Ground-state bootstrap of a loop of three Josephson junctions

Superconducting islands 1 and 2 and the ground, 0, are joined by the junctions 1–0, 1–2 (area 0.75) and 2–0. A junction of the default area, 1, has capacitance C and Josephson energy 15, in units of e²/2C. A further capacitance 2C joins each of 1–0 and 2–0. H = 4nᵀc⁻¹n + V, where c is the capacitance matrix in units of C, nⱼ = −i ∂/∂φⱼ counts Cooper pairs, with no cut-off, and
  V = −15 cos φ₁ − 15 cos φ₂ − 11.25 cos(φ₁ − φ₂).
Bound the ground energy E₀ on both sides.

Bounds, including derived ones, are rounded outwards (lower ones down, upper ones up). Gaps and growth factors come from the printed numbers.

Here c = [3.75, −0.75; −0.75, 3.75], so the charging energy is (10n₁² + 4n₁n₂ + 10n₂²)/9. The ground state is invariant under (φ₁, φ₂) → (−φ₁, −φ₂) and (φ₁, φ₂) → (φ₂, φ₁). For an angle θ, write i[H, θ] = 2κm with [θ, m] = i, and V′ = i[m, V]. The stationarity of m sin tθ is the recursion 2κt⟨m cos tθ m⟩ = ⟨V′ sin tθ⟩ − ½κt³⟨cos tθ⟩. For instance, at t = 1:
  θ = φ₁: κ = 10/9, m = n₁ + 0.2n₂, V′ = 15 sin φ₁ + 3 sin φ₂ + 9 sin(φ₁ − φ₂)
    ⟨m cos θ m⟩ = 3.375 − 0.25⟨cos φ₁⟩ + 2.025⟨cos φ₂⟩ − 3.375⟨cos 2φ₁⟩ − 0.675⟨cos(φ₁ + φ₂)⟩ + 0.675⟨cos(φ₁ − φ₂)⟩ − 2.025⟨cos(2φ₁ − φ₂)⟩
  θ = φ₁ − φ₂: κ = 16/9, m = 0.5n₁ − 0.5n₂, V′ = 7.5 sin φ₁ − 7.5 sin φ₂ + 11.25 sin(φ₁ − φ₂)
    ⟨m cos θ m⟩ = (405 + 270⟨cos φ₁⟩ + 270⟨cos φ₂⟩ − 64⟨cos(φ₁ − φ₂)⟩ − 270⟨cos(2φ₁ − φ₂)⟩ − 270⟨cos(φ₁ − 2φ₂)⟩ − 405⟨cos(2φ₁ − 2φ₂)⟩)/256

For a real periodic F, H is the local energy ε = (H exp F)/exp F plus a positive form in the operators ∂ⱼ − ∂ⱼF. Take
  F = 2.3 cos φ₁ + 2.3 cos φ₂ + 1.1 cos(φ₁ − φ₂)
  ∂₁F = −2.3 sin φ₁ − 1.1 sin(φ₁ − φ₂)
  ∂₂F = −2.3 sin φ₂ + 1.1 sin(φ₁ − φ₂)
  ε = (−6258 − 13224 cos φ₁ − 13224 cos φ₂ + 2645 cos 2φ₁ + 1058 cos(φ₁ + φ₂) − 9423 cos(φ₁ − φ₂) + 2645 cos 2φ₂ + 2024 cos(2φ₁ − φ₂) + 2024 cos(φ₁ − 2φ₂) + 968 cos(2φ₁ − 2φ₂))/900
A sum of squares proves ε ≥ −34.48, so E₀ ≥ −34.48. With more harmonics,
  F = 2.75 cos φ₁ + 2.75 cos φ₂ − 0.07 cos 2φ₁ + 1.68 cos(φ₁ − φ₂) − 0.07 cos 2φ₂ − 0.15 cos(2φ₁ − φ₂) − 0.15 cos(φ₁ − 2φ₂)
  ε = (−993452 − 1349400 cos φ₁ − 1349400 cos φ₂ + 374875 cos 2φ₁ + 182132 cos(φ₁ + φ₂) − 746450 cos(φ₁ − φ₂) + 374875 cos 2φ₂ − 38500 cos 3φ₁ − 8960 cos(2φ₁ + φ₂) + 314300 cos(2φ₁ − φ₂) − 8960 cos(φ₁ + 2φ₂) + 314300 cos(φ₁ − 2φ₂) − 38500 cos 3φ₂ + 980 cos 4φ₁ − 93066 cos(3φ₁ − φ₂) + 392 cos(2φ₁ + 2φ₂) + 175900 cos(2φ₁ − 2φ₂) − 93066 cos(φ₁ − 3φ₂) + 980 cos 4φ₂ + 3780 cos(4φ₁ − φ₂) − 59220 cos(3φ₁ − 2φ₂) − 59220 cos(2φ₁ − 3φ₂) + 3780 cos(φ₁ − 4φ₂) + 4725 cos(4φ₁ − 2φ₂) + 6750 cos(3φ₁ − 3φ₂) + 4725 cos(2φ₁ − 4φ₂))/90000
Now ε ≥ −34.29, so E₀ ≥ −34.29.

At level L, an operator O combines products of up to L of V's exponentials, and of up to L − 1 with one nⱼ. Every state has ⟨O†O⟩ ≥ 0, and the ground state is stationary and has ⟨O†[H, O]⟩ ≥ 0 too. The least and greatest ⟨H⟩ that they allow bound E₀, by exactly checked semidefinite duals. The gap is from the lower bound to the best trial energy, relative to the zero-point energy, E₀ − min V ≈ 7.08.

L | operators | lower, from ⟨O†O⟩ alone | lower | upper | gap | seconds
1 | 9 | −34.44 | −34.42 | none | 0.035 | 0.1
2 | 33 | −34.1740 | −34.17156 | −33.78 | 4.4×10⁻⁵ | 0.3
3 | 75 | −34.171331 | −34.1712524 | −34.1698 | 1.8×10⁻⁷ | 1

Trial states give E₀ ≤ −33.81 (a product state) and E₀ ≤ −34.1712511 (all |nⱼ| ≤ 15). With constraints left out at level 2:

restriction | lower | distance from the best trial energy grows by
no exponential multiplies an nⱼ | −34.194 | ×74
only multiples of one term's angle | −34.17173 | ×1.6
⟨O†[H, O]⟩ ≥ 0 only at level 1, stationarity kept | −34.1739 | ×8.6
no product of two exponentials | −34.1751 | ×12
no new operator uses φ₁ − φ₂ | −34.17181 | ×1.8

The constraints bound other means too. The last two columns are uncertified.

mean of | certified at level 2, with ⟨H⟩ ≤ the trial energy | an optimum of ⟨O†O⟩ ≥ 0 at level 1 | product state
cos φ₁ | [0.91978, 0.91981] | 0.92 | 0.93
cos(φ₁ − φ₂) | [0.89173, 0.89177] | 0.89 | 0.86
n₁² | [1.65884, 1.65917] | 1.53 | 1.63
n₁n₂ | [−0.52218, −0.52196] | −0.48 | 0 within 10⁻⁴

O = −sin φ₁ − sin φ₂ has zero mean, ⟨O[H, O]⟩ ≤ 2.284 and ⟨O²⟩ ≥ 0.372, so E₁ − E₀ ≤ 6.140 (diagonalization gives 6.061). With a flux phase of π/2 on junction 1–2 instead, level 2 and a trial state put E₀ in [−29.27867, −29.27846], higher by at least 4.89. With a flux phase of π on junction 1–2 instead, level 2 and a trial state put E₀ in [−16.904, −16.892], higher by at least 17.2. The harmonic approximation min V + ½Σω, with min V ≈ −41.25 and ω ≈ 6.32, 8.16, gives −34.01, which is provably too high.